One proton and three neutrons in the 0h11/2 shell with an attraction in J = 2 pairs alone: bounds on the lowest I = 3, T = 1 level

One proton and three neutrons occupy one j = 11/2 orbit, a finite basis of 24 states. In MeV,
H = −n₂,
where n_J counts the pairs of angular momentum J = 0, …, 11 (isospin 1 for even J, 0 for odd). The lowest level thus has as many J = 2 pairs as its quantum numbers permit. Bound E, the lowest of the nine levels with total spin I = 3 and isospin T = 1.

Bounds are rounded outwards (lower ones down, upper ones up). Gaps and percentages come from the printed numbers.

⟨H⟩ depends only on the mean n_J ≥ 0, so minimizing it under any conditions that every state obeys bounds E from below. There are 4·3/2 = 6 pairs, so E ≥ 6·(−1) = −6. Written as a sum over pairs, T² fixes Y = n₀ + n₂ + n₄ + n₆ + n₈ + n₁₀ at T(T + 1)/2 + 3·4·2/8 = 4. Likewise I² fixes X = 2 n₁ + 6 n₂ + 12 n₃ + 20 n₄ + 30 n₅ + 42 n₆ + 56 n₇ + 72 n₈ + 90 n₉ + 110 n₁₀ + 132 n₁₁ at I(I + 1) + 4·2·j(j + 1) = 12 + 286 = 298. These sum rules give −3.91, at n₂ = 203/52, n₁₀ = 5/52 and n₁₁ = 2.

The square of the rank-k multipole operator (k = 2, …, 11) can't be negative. Recoupled into pairs, it is G_k = 4 + 2 Σ R_k(J) n_J ≥ 0, with R_k(J) = −12(−1)^J{11/2 11/2 J; 11/2 11/2 k} (a 6j symbol). The isovector one (k ≥ 1) is G′_k = 12 + 2 (Σ_(J even) − 3 Σ_(J odd)) R_k(J) n_J ≥ 0. The SO(5) quasi-spin Casimir gives n₀ = [(4 − v)(26 − v)/4 + t(t + 1) − 2]/12 at seniority v and reduced isospin t. State counting allows (v, t) = (2, 0) and (4, 1), with n₀ = 5/6 and 0, so n₀ ≤ 5/6.

Of these 22 inequalities the minimum violates two. Each step imposes the violated one that raises the bound most. Bounds come from the unrounded minima.
1. G′₁ = 12 − (286 n₀ − 834 n₁ + 262 n₂ − 714 n₃ + 206 n₄ − 498 n₅ + 118 n₆ − 186 n₇ − 2 n₈ + 222 n₉ − 154 n₁₀ + 726 n₁₁)/143 is −5.20 there. Imposing G′₁ ≥ 0 gives E ≥ −3.46, at n₂ ≈ 3.46, n₉ = 31/28, n₁₀ ≈ 0.543 and n₁₁ = 25/28. In its place, G₁₁ (which was −0.72) would give −3.63.
2. G₃ = 4 − (6006 n₀ + 4998 n₁ + 3198 n₂ + 1006 n₃ − 1058 n₄ − 2450 n₅ − 2730 n₆ − 1722 n₇ + 294 n₈ + 2358 n₉ + 2574 n₁₀ − 2178 n₁₁)/3003 is −0.37 there. Imposing G₃ ≥ 0 gains nothing, but moves the minimum to n₂ ≈ 3.46, n₇ ≈ 0.143, n₉ ≈ 0.849, n₁₀ ≈ 0.543 and n₁₁ ≈ 1.01.
3. G₁₁ = 4 − (1352078 n₀ − 1144066 n₁ + 817190 n₂ − 490314 n₃ + 245157 n₄ − 100947 n₅ + 33649 n₆ − 8855 n₇ + 1771 n₈ − 253 n₉ + 23 n₁₀ − n₁₁)/676039 is −0.18 there. Imposing G₁₁ ≥ 0 gains nothing, but moves the minimum to n₁ ≈ 0.105, n₂ ≈ 3.46, n₇ ≈ 0.0499, n₉ ≈ 0.692, n₁₀ ≈ 0.543 and n₁₁ ≈ 1.15.
Now all 22 hold. The linear program's multipliers give a certificate, in which no term after the first is negative in this sector. Using Σ n_J = 6,
H = −719/208 + (55/52) n₀ + (45/52) n₄ + (17/26) n₆ + (19/52) n₈ + (11/128) G′₁ − (77/208) (Y − 4) + (3/416) (X − 298) ≥ −719/208.
Leaving out one group at a time, the linear program falls to −3.63 without the G′_k, and can spare seniority, the even-rank G_k or the odd-rank G_k.

Trial states in this sector bound E from above. One of greatest G₂, with n_J ≈ 0.21, 0.36, 1.36, 0.37, 1.21, 0.24, 0.21, 0.03, 0.01, 0.003, 1.00, 1.00, gives E ≤ −1.35. The best I = 3, T = 1 vector in 143 determinants (20 ms), with n_J ≈ 0.004, 0.08, 2.16, 0.11, 0.33, 0.39, 0.31, 0.42, 0.33, 0.53, 0.87, 0.47, gives E ≤ −2.15. The best vector's excess of 1.31 MeV over −3.46 comes from the certificate's terms (multiplier times value in the unrounded state), led by (11/128)·7.99 for G′₁ (52%), (45/52)·0.327 for n₄ (22%), (17/26)·0.315 for n₆ (16%) and (19/52)·0.331 for n₈ (9%). The other 1% is rounding and smaller terms.

For O of the form a†a†a† (T1) or a†a†a (T2), the three-body terms of O†O + OO† ≥ 0 cancel, which leaves 61 matrix conditions on the n_J, of size ≤ 12. Another minimum of the linear program violates 13, above all T2 at rank 11/2 and isospin 1/2. That one implies −32 n₀ + 200 n₁ − 27 n₂ + 132 n₃ + 3 n₄ + 71 n₅ + 19 n₆ + 42 n₇ + 27 n₈ + 13 n₉ + 40 n₁₀ − 24 n₁₁ ≥ 0, where step 3 has −67, and this cut alone gives −3.30. With all 61, a minimum (uncertified) has n_J ≈ 0.00, 0.34, 2.91, 0.21, 0.23, 0.00, 0.18, 0.01, 0.00, 0.00, 0.68, 1.44.
conditions | E ≥ | gap | time
sum rules | −3.91 | 95% | <1 ms
linear program | −3.46 | 71% | 5 ms
+ T1 | −3.46 | 71% | 30 ms
+ T2 | −2.92 | 42% | 0.1 s
Gaps to the upper bound are shares of the 1.85 MeV of binding below −0.30, the mean energy of all T = 1 states. So −2.92 ≤ E ≤ −2.15 MeV, with the lower bound from the T2 row, whose own certificate isn't printed.

Nearby spins have these numbers of levels, two lower bounds and upper bound.
I | levels | linear program | + T1, T2 | E ≤
1 | 5 | −3.53 | −2.93 | −2.25
2 | 5 | −3.50 | −2.92 | −1.55
3 | 9 | −3.46 | −2.92 | −2.15
4 | 8 | −3.40 | −2.90 | −1.50
5 | 11 | −3.33 | −2.86 | −1.59
6 | 10 | −3.25 | −2.82 | −1.40
7 | 12 | −3.14 | −2.76 | −1.50
8 | 10 | −3.03 | −2.70 | −1.42
The lowest T = 1 level lies at or below −2.25. Run on all 19 possible spins, listed or not, the linear program leaves I ≤ 12 for it, the least bound among the rest being −2.24 at I = 13. Adding T1 and T2 leaves I ≤ 11, the least bound among the rest being −2.24 at I = 13, where only the linear program was run.